Delsarte–Yudin and Cohn–Woo three-point bounds for 70 particles on the sphere S⁵ with the Gaussian core exp(−3r²)

N = 70 classical particles lie on the unit sphere in ℝ⁶, and r is the chord between two. The energy E sums exp(−3r²) over all 2415 pairs, and E₀ is its minimum.

Bounds are rounded outwards (lower ones down, upper ones up). The percentages that pairs and triples leave or close come from the printed bounds, and shares of the slack are rounded so that they add up.

With t = x·y = 1 − r²/2, a pair has f(t) = exp(6t − 6). The zonal polynomials of S⁵ are P₁ = t, P₂ = (6t² − 1)/5, P₃ = (8t³ − 3t)/5, P₄ = (80t⁴ − 48t² + 3)/35, P₅ = (24t⁵ − 20t³ + 3t)/7, P₆ = (112t⁶ − 120t⁴ + 30t² − 1)/21, … By the addition theorem, each structure factor S_k = 1 + (1/35) Σ_pairs P_k(t) is a sum of squares. For h = Σ c_k P_k,
E = 2450 c₀ − 35 h(1) + Σ_pairs (f − h) + 35 Σ_(k≥1) c_k S_k,
so E₀ ≥ 2450 c₀ − 35 h(1) if h ≤ f and c₁, c₂, … ≥ 0.

Where should h touch f? The uniform moments are ⟨t^j⟩ = 0, 1/6, 0, 1/16, 0, 1/32, … If S₁ to S_m vanished, a particle's 69 partners would have Σ t^j = 70⟨t^j⟩ − 1 = −1, 32/3, −1, 27/8, −1, 19/16, … up to j = m. Rule m, the Gauss or Radau quadrature for these sums, puts w partners at each root t of a polynomial. As f's derivatives are nonnegative, its Hermite interpolant there is an h ≤ f. Each has c_k ≥ 0, and proves E₀ ≥ 35 Σ w f. The last column is the rule's own 1 + Σ w P_(m+1)(t), which no real configuration can make negative. All entries are calculated from the unrounded t and w.
m | polynomial | t (w) | f(t) | lower bound | S_(m+1)
1 | 69t + 1 | −0.014 (69) | 0.002272 | 5.4 | −13
2 | (t + 1)(204t − 29) | −1 (9.46), 0.142 (59.54) | 6.144×10⁻⁶, 0.005816 | 12.1 | −13
3 | 189t² + 15t − 29 | −0.433 (32.29), 0.354 (36.71) | 0.0001840, 0.02074 | 26.85 | −3.8
4 | (t + 1)(232t² − 28t − 29) | −1 (2.17), −0.298 (37.4), 0.419 (29.43) | 6.144×10⁻⁶, 0.0004139, 0.03063 | 32.08 | −3.0
5 | 344t³ + 120t² − 99t − 15 | −0.678 (10.59), −0.138 (34.89), 0.467 (23.52) | 4.233×10⁻⁵, 0.001086, 0.04087 | 34.986 | 0.47
At m = 6 the rule needs w = −0.71 at t = −1. Rule 5 has S₇ = 3.5, S₈ = 1.6, S₉ = −0.99, S₁₀ = 0.85, S₁₁ = 1.6. Imposing S_k ≥ 0 up to k = 20 gives 35.209.

For an explicit h of degree 5, round the nodes to −0.7, −0.7, −0.15, −0.15, 0.45, 0.45 (doubled where h is tangent). Calculated unrounded and shown to 6 decimals, f's divided differences are
order 0: 0.000037, 0.000037, 0.001008, 0.001008, 0.036883, 0.036883
order 1: 0.000223, 0.001765, 0.006047, 0.059792, 0.221299
order 2: 0.002803, 0.007785, 0.089576, 0.269178
order 3: 0.009059, 0.071122, 0.299336
order 4: 0.053968, 0.198447
order 5: 0.125634
h = 0.000037 + 0.000223(t + 0.7) + 0.002803(t + 0.7)² + 0.009059(t + 0.7)²(t + 0.15) + 0.053968(t + 0.7)²(t + 0.15)² + 0.125634(t + 0.7)²(t + 0.15)²(t − 0.45)
= 0.002204 + 0.011415t + 0.036876t² + 0.121849t³ + 0.21101t⁴ + 0.125634t⁵
= 0.021539 + 0.080665 P₁ + 0.136235 P₂ + 0.14159 P₃ + 0.092317 P₄ + 0.036643 P₅.
Here f − h = (t + 0.7)²(t + 0.15)²(t − 0.45)² f⁽⁶⁾(ξ)/720 ≥ 0, h(1) = 0.50899 and E₀ ≥ 34.95.

Could real particles follow rule 5? Call its shells A, B, C. The polynomials ℓ_a = Σ ℓ_ak P_k that are 1 on shell a and 0 on the others are 0.1653 − 0.532 P₁ + 1.3455 P₂, 0.4593 − 0.646 P₁ − 2.5485 P₂, 0.3754 + 1.178 P₁ + 1.2031 P₂. Sums of their products would be uniform averages, so a pair in shell c, at t, would carry 70 Σ ℓ_ak ℓ_bk P_k(t)/n_k − ℓ_a(1)δ_bc − ℓ_b(1)δ_ac triangles with the other sides a and b, where n_k = 1, 6, 20 counts harmonics. The table uses the unrounded t and ℓ, and takes each triangle on one of its sides.
ab on c | Gram determinant | count
AA on A | −1.005 | −0.053
AB on A | −0.066 | 1.104
AC on A | 0.291 | 8.542
BB on A | 0.476 | 19.471
BC on A | 0.39 | 14.312
CC on A | −0.193 | 0.666
BB on B | 0.938 | 15.539
BC on B | 0.762 | 12.437
CC on B | 0.485 | 6.738
CC on C | 0.549 | 12.226
The count is negative for AA on A. The count is positive, although a negative determinant forbids the triangle, for AB on A and CC on A.

For three distinct particles x, y, z let u = x·y, v = x·z, p = y·z − uv and q = (1 − u²)(1 − v²). The zonal polynomials of the azimuths about x become Q₀ = 1, Q₁ = p, Q₂ = (5p² − q)/4, Q₃ = (7p³ − 3pq)/4, Q₄ = (21p⁴ − 14p²q + q²)/8, Q₅ = (33p⁵ − 30p³q + 5pq²)/8, … Averaged over triples, M_k[i, j] = 68⟨u^i v^j Q_k⟩ + ⟨u^(i+j) (1 − u²)^k⟩ is positive semidefinite, by the same addition theorem, and the Gram determinant requires q ≥ p². A semidefinite program adds this up to total degree D, and interval arithmetic verifies its bound.
D | moments | nearest shells t (w) with w > 0.06, uncertified | lower bound | seconds
10 | 66 | −0.74 (6.4), −0.43 (10.3), −0.09 (29.7), 0.47 (22.6) | no gain | 0.7
12 | 101 | −0.74 (6.4), −0.43 (10.3), −0.09 (29.7), 0.47 (22.6) | no gain | 2.0
14 | 146 | …, −0.43 (7.2), −0.33 (4.4), −0.08 (27.9), 0.34 (0.4), 0.48 (22.2) | 35.225 | 2.5
16 | 203 | −0.58 (14), −0.11 (31.6), 0.18 (1.4), 0.48 (22) | 35.268 | 8.6
At D = 16 the partners aren't all resolved into sharp shells. Each t is a group's mean, and the rms spread about the means is 0.09.

The best of 1000 numerical descents has, numerically, 18 kinds of site, with t from −0.922 to 0.624. Its verified energy gives 35.268 ≤ E₀ ≤ 35.836. Random positions average 62.24, so the correlation energy (the amount that the upper bound saves) is 26.40. Pairs alone leave 2.4% of the correlation energy. Triples close 0% of that at D = 10, 0% at D = 12, 2.6% at D = 14 and 9.4% at D = 16, leaving 2.2%.

At D = 16 the gain over pairs (uncertified) falls to 91% without q ≥ p², 89% without M₀, 31% without M₁, 20% without M₂, 27% without M₃, 55% without M₄ and 52% without M₅. These tests don't cover the other constraints. S₁ to S₉ are 0, 0.00022, 0, 0.0017, 0, 0.85, 2.9, 1.4, 0.016 in the relaxed optimum (where 0 means under 10⁻⁴) and 6.5×10⁻⁷, 0.00074, 0.0017, 0.014, 0.054, 1.2, 2.5, 1.1, 0.45 in the trial. On the trial, the certificate's slack comes from M₅ (31%), penalized triangles (20%), M₄ (19%), M₂ (9%), M₃ (9%), M₆ (6%) and smaller terms (6%).